Eight strictly correlated electrons in an exponential cloud

In continuous three-dimensional space, eight electrons have a density ρ ∝ exp(−2r). Pairs at distance d repel with w = 1/d. V is the least mean repulsion of any plan, a joint distribution of the 8 positions with density ρ.

Bounds on V are rounded outwards (lower ones down, upper ones up), and percentages come from the printed numbers. Each ⟨1/r⟩_k is rounded up.

A simple plan puts electron k in the k-th concentric shell of unit charge, in a random direction. By Newton's theorem it sees the inner ones as central charges, so V ≤ Σ(k − 1)⟨1/r⟩_k ≤ 1·1.37 + 2·1.03 + 3·0.826 + 4·0.683 + 5·0.565 + 6·0.457 + 7·0.325 ≤ 16.5.

Upper bounds. The mean number N(r) within r is 1, 2, … at r = 0.610, 0.864, 1.10, 1.34, 1.61, 1.96, 2.50. Cut ρ into 1600 thin shells of equal weight, deal them into 200 equally likely configurations, optimize each one's angles and rotate it at random. Placing electrons at N(r) = t, 1 + t, 2 + t, … for 0 < t < 1 gives V ≤ 13.76435, the zigzag t, 2 − t, 2 + t, 4 − t, 4 + t, … gives 13.69110, and annealing the deal gives 13.67650 (4 s).

Lower bounds. Suppose w ≥ g = u(r) + u(r′) + Σ_{l≤L} K_l(r, r′) P_l(cos θ) at all radii and mutual angles θ, where each kernel K_l is positive semidefinite. Summed over all pairs and self-pairs, its term is a sum of squared multipole moments, which average at least those of ρ (zero for l > 0). So V ≥ 7∫ρu + ½∬ρρK₀ − ½Σ∫ρK_l(r, r). A semidefinite program finds g in 18 radial splines, and interval arithmetic checks it everywhere, lowering it slightly where needed. Gaps to the best plan are relative to its repulsion:
L | unknowns | V ≥ | gap | time | g at r = r′ = 1.3
0 | 171 | 10.84228 | 21% | 6 s | 0.385
1 | 342 | 13.41331 | 1.9% | 6 s | 0.538 + 0.209 cos θ
2 | 513 | 13.67443 | 0.015% | 11 s | 0.582 + 0.274 cos θ + 0.076 P₂
3 | 684 | 13.67500 | 0.011% | 15 s | 0.588 + 0.283 cos θ + 0.088 P₂ + 0.008 P₃
4 | 855 | no gain | 0.011% | 17 s | 0.588 + 0.283 cos θ + 0.087 P₂ + 0.008 P₃
Terms of g under 0.0005 in size are left out.

So 13.67500 ≤ V ≤ 13.67650. What follows is uncertified.

The bound's derivative approximates the Kantorovich potential v = δV/δρ; a trap −v would balance the repulsion. The last three columns are averages over the best plan, for an electron at r and for the count within r:
r | N(r) | ρ | v − v(3.6) | r² × outward force | distance to nearest neighbour | count's variance
0.31 | 0.20 | 1.4 | 3.64 | 0.10 | 1.1 | 0.16
0.49 | 0.61 | 0.96 | 3.41 | 0.35 | 1.1 | 0.24
0.71 | 1.37 | 0.62 | 3.06 | 0.85 | 1.2 | 0.24
0.89 | 2.11 | 0.43 | 2.76 | 1.37 | 1.2 | 0.65
1.1 | 3.02 | 0.28 | 2.40 | 2.02 | 1.3 | 0.73
1.2 | 3.44 | 0.23 | 2.23 | 2.33 | 1.3 | 0.52
1.4 | 4.24 | 0.15 | 1.92 | 2.91 | 1.4 | 0.22
1.7 | 5.28 | 0.085 | 1.51 | 3.68 | 1.6 | 0.92
1.9 | 5.85 | 0.057 | 1.27 | 4.12 | 1.7 | 0.72
2.3 | 6.70 | 0.026 | 0.859 | 4.82 | 2.0 | 0.22
2.9 | 7.43 | 0.0077 | 0.392 | 5.57 | 2.4 | 0.25
3.6 | 7.80 | 0.0019 | 0 | 6.13 | 3.0 | 0.16

How closely the rounded series for g follow w at r = r′ = 1.3:
θ | w | L = 1 | L = 2 | L = 3
15° | 2.947 | 0.740 | 0.915 | 0.947
30° | 1.486 | 0.719 | 0.867 | 0.891
45° | 1.005 | 0.686 | 0.795 | 0.809
60° | 0.769 | 0.643 | 0.710 | 0.715
75° | 0.632 | 0.592 | 0.623 | 0.623
90° | 0.544 | 0.538 | 0.544 | 0.544
105° | 0.485 | 0.484 | 0.481 | 0.482
120° | 0.444 | 0.434 | 0.436 | 0.439
150° | 0.398 | 0.357 | 0.392 | 0.395
180° | 0.385 | 0.329 | 0.384 | 0.385

Each program's dual is a relaxed pair distribution. In any plan 8 + 2⟨Σ_{i<j} P_l(cos θ)⟩ is a mean square, but these distributions need to keep it nonnegative only for l ≤ L:
l | L = 1 | L = 2 | L = 3 | plan
1 | 0.4 | 0.05 | 0.01 | 0.003
2 | −16 | 2.2 | 2.3 | 2.2
3 | 17 | −1.1 | 0.03 | 0.005
4 | 22 | 27 | 26 | 23
5 | −2.0 | −1.5 | 0.2 | 0.03
6 | 2.5 | 14 | 14 | 13

Some of the plan's configurations, as radii and angles from the outermost, with their repulsion before rounding:
4.0 at 0°, 1.7 at 135°, 1.6 at 122°, 1.6 at 113°, 1.1 at 68°, 1.1 at 60°, 0.98 at 47°, 0.24 at 179°: repulsion 13.6
3.3 at 0°, 2.1 at 154°, 1.6 at 106°, 1.5 at 102°, 1.2 at 80°, 1.1 at 75°, 0.75 at 28°, 0.36 at 180°: repulsion 13.7
3.0 at 0°, 2.3 at 148°, 1.7 at 110°, 1.5 at 98°, 1.2 at 83°, 1.0 at 71°, 0.68 at 34°, 0.45 at 179°: repulsion 13.7
2.7 at 0°, 2.7 at 171°, 1.4 at 94°, 1.4 at 92°, 1.3 at 88°, 1.2 at 86°, 0.54 at 9°, 0.52 at 180°: repulsion 13.7
2.6 at 0°, 2.6 at 143°, 1.8 at 105°, 1.6 at 100°, 1.1 at 80°, 1.0 at 75°, 0.58 at 38°, 0.58 at 179°: repulsion 13.7